Two qubits with XX coupling, and one mode with transverse coupling

With Pauli matrices X, Y, Z and an untruncated oscillator a, in units of a's quantum,
H = 0.5(Z₁ + Z₂) + X₁X₂ + a†a + (X₁ + X₂)(a + a†).
Bound the ground energy E from below, by sums of squares and by constraints on the ground state's moments.

Bounds are rounded outwards (lower ones down, upper ones up). Gaps and percentages come from the printed numbers, unless stated otherwise.

H is real and commutes with Z₁Z₂(−1)^(a†a) and the relabelling (2 → 1, 1 → 2). A Ritz state with up to 20 quanta gives E ≤ −3.09517, which is S ≈ 1.68 below the uncoupled level at −1.414. Dropping the square A†A with A = X₁ + X₂ + a leaves −2 + 0.5(Z₁ + Z₂) − X₁X₂, so E ≥ −3.4143, a gap of 0.19 S.

Any other squares A†A may be dropped too, if what remains acts on the qubits alone. Letting A combine a, a† and qubit operators of the same symmetry gives −3.1458, closing 84% of that gap. Further terms in A, the best pair first, with the runners-up in brackets:
X₁X₂a and X₁X₂a†: −3.1000, 98% closed (in their place, the pair with Z₁Z₂a would reach about −3.1330 and that with Y₁Y₂a −3.1344).
Y₁Y₂a and Y₁Y₂a†: −3.0987, 99% closed (in their place, the pair with Z₁Z₂a would reach about −3.0987 and that with (Z₁a + Z₂a) −3.1000).
(Z₁a + Z₂a) and (Z₁a† + Z₂a†): −3.0976, 99% closed (in their place, the pair with (i(X₁Y₂a + Y₁X₂a)) would reach about −3.0976 and that with Z₁Z₂a −3.0987).

Pruned and rounded, such a certificate is H = R + Σ Qᵢⱼvᵢ†vⱼ, with Q positive semidefinite and given by its lower triangle:
v = (X₁ + X₂, i(Y₁ + Y₂), a, a†, X₁X₂a, X₁X₂a†),
Q = [1.005; −0.165, 0.028; 0.5, −0.082, 0.25; 0.5, −0.082, 0.249, 0.25; 0.5, −0.082, 0.249, 0.249, 0.25; −0.5, 0.082, −0.249, −0.249, −0.249, 0.25].
Expanding reproduces H's terms with oscillators, here up to adjoints and relabelling:
X₁a: 0.5 + 0.5 + 0.5 − 0.5 = 1
a†a: 0.25 + 0.25 + 0.25 + 0.25 = 1
iY₁a: 0.082 − 0.082 = 0
X₁Z₂a: 0.082 − 0.082 = 0
a²: 0.249 − 0.249 = 0
X₁X₂a²: −0.249 + 0.249 = 0
X₁X₂a†a: 2·0.249 − 2·0.249 = 0
What remains is R = −2.566 + 0.17(Z₁ + Z₂) − 0.512X₁X₂ − 0.056Y₁Y₂, whose lowest eigenvalue gives E ≥ −3.135. This short version closes 88% of the first gap.

Allowing every A that is linear in the oscillator is the same as minimizing ⟨H⟩ over moments of degree 2 with all ⟨A†A⟩ ≥ 0, and gives −3.0976. An eigenstate also has ⟨[H, O]⟩ = 0, which that optimum violates. Of the most violated cases, these four gain most, with shares from unrounded bounds:
[H, X₁Z₂a] = −Z₂ − iX₁Y₂ − 2iY₂a − X₁Z₂a + iY₁Z₂a − 2i(X₁Y₂a² + X₁Y₂a†a) has the mean −0.17. Imposed alone, it closes 14% of what is left.
[H, iY₁a] = −Z₁ − iY₁X₂ + X₁a − iY₁a − 2Z₁X₂a − 2(Z₁a² + Z₁a†a) has the mean 0.17. Imposed alone, it closes 3.8% of what is left.
[H, X₁X₂a²] = −2(X₁a + X₂a) − 2X₁X₂a² + i(X₁Y₂a² + Y₁X₂a²) has the mean 0.14. Imposed alone, it closes 3.4% of what is left.
[H, X₁a] = −1 − X₁X₂ − X₁a + iY₁a has the mean −0.0023. Imposed alone, it closes under 1% of what is left.
A ground state has ⟨O†[H, O]⟩ ≥ 0 as well, since O cannot lower its energy. One case limits the fourth moment:
O = a²: ⟨2(X₁a†²a + X₂a†²a) + 2a†²a²⟩ ≤ 0.

In the table O runs over the products whose commutator fits the degree, and ⟨Oᵢ†[H, Oⱼ]⟩ is a positive matrix.
constraints | moments | lower bound | gap/S | time
degree 2: squares | 19 | −3.0976 | 0.0014 | 10 ms
and [H, O] | 19 | −3.0966 | 8.5e-4 | 10 ms
and O†[H, O] | 19 | −3.0964 | 7.3e-4 | 30 ms
degree 4: squares alone | 44 | −3.0976 | 0.0014 | 20 ms
and O†[H, O] for O = a² | 44 | −3.0971 | 0.0011 | 20 ms
and [H, O] | 44 | −3.09564 | 2.8e-4 | 20 ms
and O†[H, O] | 44 | −3.09532* | 8.9e-5 | 60 ms
*Proved, but the solver was too inaccurate to tell whether these constraints give more.
Squares of degree 4 alone gain nothing, as their quartic terms cannot cancel. The solver's residuals are bounded with the ground state's ‖aᵏψ‖ ≤ 2ᵏ, which follows from taking those powers for O. Maximizing ⟨H⟩ under the last row's constraints gives E ≤ −3.0940 with no trial state.

With ⟨H⟩ held below the Ritz bound, the sixth row encloses these moments of the equal mixture of ground states:
moment | first row's optimum (uncertified) | proved
⟨Z₁⟩ | −0.195 | [−0.197, −0.189]
⟨X₁X₂⟩ | 0.961 | [0.953, 0.959]
⟨X₁a⟩ | −1.923 | [−1.93, −1.91]
⟨a²⟩ | 3.846 | [3.82, 3.85]
⟨a†a⟩ | 3.829 | [3.79, 3.84]